A moment hierarchy for spins 1 on a polyhedron of 20 pentagons

All 32 sites have spin s = 1. H = Σ J Sᵢ·Sⱼ over 50 bonds:
J = 1 on the path 1–2–…–32, 1–5, 1–26, 2–24, 3–10, 3–19, 4–8, 6–27, 7–32, 9–13, 9–31, 11–18, 12–16, 14–30, 15–22, 17–21, 20–24, 23–30, 25–29, 28–32
It has 1.9×10¹⁵ states and 8 site symmetries. Enclose its ground-state energy E₀.

Bounds are rounded outwards (lower ones down, upper ones up). Gaps and percentages come from the printed bounds.

Luttinger–Tisza. As a matrix, J + diag(μ) ⪰ 0 for μ = 2.26 on {1,11,22,32}, 2.35 on {2,10,23,31}, 2.98 on {3,9,24,30}, 2.21 on {4,8,13,14,19,20,25,29} and 2.23 on {5,6,7,12,15,16,17,18,21,26,27,28}. Then H + ½Σ μSᵢ² is a sum of squares, and E₀ ≥ −½Σ μ s(s+1) = −½(4×2.26×2 + 4×2.35×2 + 4×2.98×2 + 8×2.21×2 + 12×2.23×2) ≥ −74.800. With s² instead, unentangled states have ⟨H⟩ ≥ −37.400.

Or split H into solvable pieces and their symmetry images, and add up the minima. S(A) sums the spins on the sites A:
  0.5 S₃·S(2,4,10,19) ≥ −0.5×1×(4 + 1) = −2.5; likewise S₉·S(8,10,13,31), S₂₄·S(2,20,23,25) and S₃₀·S(14,23,29,31)
  0.5 S₁·S(2,5,26) ≥ −0.5×1×(3 + 1) = −2; likewise S₁₁·S(10,12,18), S₂₂·S(15,21,23) and S₃₂·S(7,28,31)
  0.5 S₂·S(1,3,24) ≥ −0.5×1×(3 + 1) = −2; likewise S₁₀·S(3,9,11), S₂₃·S(22,24,30) and S₃₁·S(9,30,32)
  0.5 S₄·S(3,5,8) ≥ −0.5×1×(3 + 1) = −2 [8 images]
  0.5 S₅·S(1,4,6) ≥ −0.5×1×(3 + 1) = −2 [8 images]
  0.5 S₆·S(5,7,27) ≥ −0.5×1×(3 + 1) = −2; likewise S₁₆·S(12,15,17), S₁₇·S(16,18,21) and S₂₇·S(6,26,28)
Pairs in several pieces get their full J: 2×0.5 = 1 on 1–2, 1–5, 2–3, 3–4, 4–5, 4–8, 5–6, 6–27 (and pairs equivalent by symmetry). So E₀ ≥ −4×2.5 − 4×2 − 4×2 − 8×2 − 8×2 − 4×2 = −66. Luttinger–Tisza's optimum would make 0.5 S₃·S(2,4,10,19) ≈ −2.97, below its minimum.

Singlets on 1–26, 2–24, 3–10, 4–8, 5–6, 7–32, 9–31, 11–18, 12–13, 14–30, 15–16, 17–21, 19–20, 22–23, 25–29, 27–28 give E₀ ≤ −16×2 = −32.

Matrix-product states of spin 0 keeping 10, 30, 100 and 300 multiplets (100 s) certify E₀ ≤ −46.789, −48.516, −49.098 and −49.332. From below, minimize ⟨H⟩ over moments that obey ⟨O†O⟩ ≥ 0 for O in a growing span of operators, and two commutator conditions that any ground state meets. Quadratics are Sᵢ·Sⱼ, Sᵢ×Sⱼ and the symmetric traceless tensors SᵢᵃSⱼᵇ (also with i = j). Gaps are relative to the best trial energy, −49.332:
  the identity and the 32 spins, which is Luttinger–Tisza with the best μ (75 moments, <0.1 s): E₀ ≥ −74.635, gap 51%
  + quadratics on the 50 bonds (824 moments, 0.5 s): E₀ ≥ −54.752, gap 11%
  + ⟨[H, Sᵢ·Sⱼ×Sₖ]⟩ = 0 on connected sites, where it needs no new moments (824 moments, 0.5 s): no equation qualifies yet, so no gain
  + ⟨[O†, [H, O]]⟩ ≥ 0 on bonds (842 moments, 1 s): no gain at this precision
So −1.7110 ≤ E₀/32 ≤ −1.5416. Entanglement gains at least −37.4 + 49.332 = 11.932, and the enclosure's width, 5.42, is 45% of that.

The quadratics gain 19.883 in reaching −54.752. That bound falls to −60.955 (31% of the gain lost) without Sᵢ·Sⱼ, falls to −74.551 (over 99% of the gain lost) without Sᵢ×Sⱼ and barely changes without the tensors.

Uncertified mean ⟨Sᵢ·Sⱼ⟩ in the last relaxation (trial state in brackets), for 72 of the 496 pairs:
  distance 1: −1.188 (−1.042) on 4 pairs like 1–2, −1.089 (−0.983) on 8 pairs like 1–5, −1.059 (−1.031) on 8 pairs like 2–3, −0.968 (−0.746) on 8 pairs like 3–4, −1.143 (−1.086) on 8 pairs like 4–5, −1.207 (−1.142) on 4 pairs like 4–8, −1.106 (−0.970) on 8 pairs like 5–6
  distance 2: 0.387 (0.347) on 8 pairs like 1–3
  distance 3: −0.189 (−0.064) on 8 pairs like 1–7
  distance 4: 0.442 (0.496) on 8 pairs like 1–9
The pieces' gap of 34% arises as the trial state's unrounded correlations give 0.5 S₃·S(2,4,10,19) ≈ −1.78 against −2.5, 0.5 S₁·S(2,5,26) ≈ −1.50 against −2, 0.5 S₂·S(1,3,24) ≈ −1.55 against −2, 0.5 S₄·S(3,5,8) ≈ −1.49 against −2, 0.5 S₅·S(1,4,6) ≈ −1.52 against −2 and 0.5 S₆·S(5,7,27) ≈ −1.49 against −2.

With ⟨H⟩ at most the trial energy, quadratics and commutators certify that in any ground state ⟨Sᵢ·Sⱼ⟩, averaged over the 8 pairs like 3–4, is in [−1.528, 0.247], which leaves its sign open. Likewise S(S+1) ≤ 169.6, so the total spin is at most 12.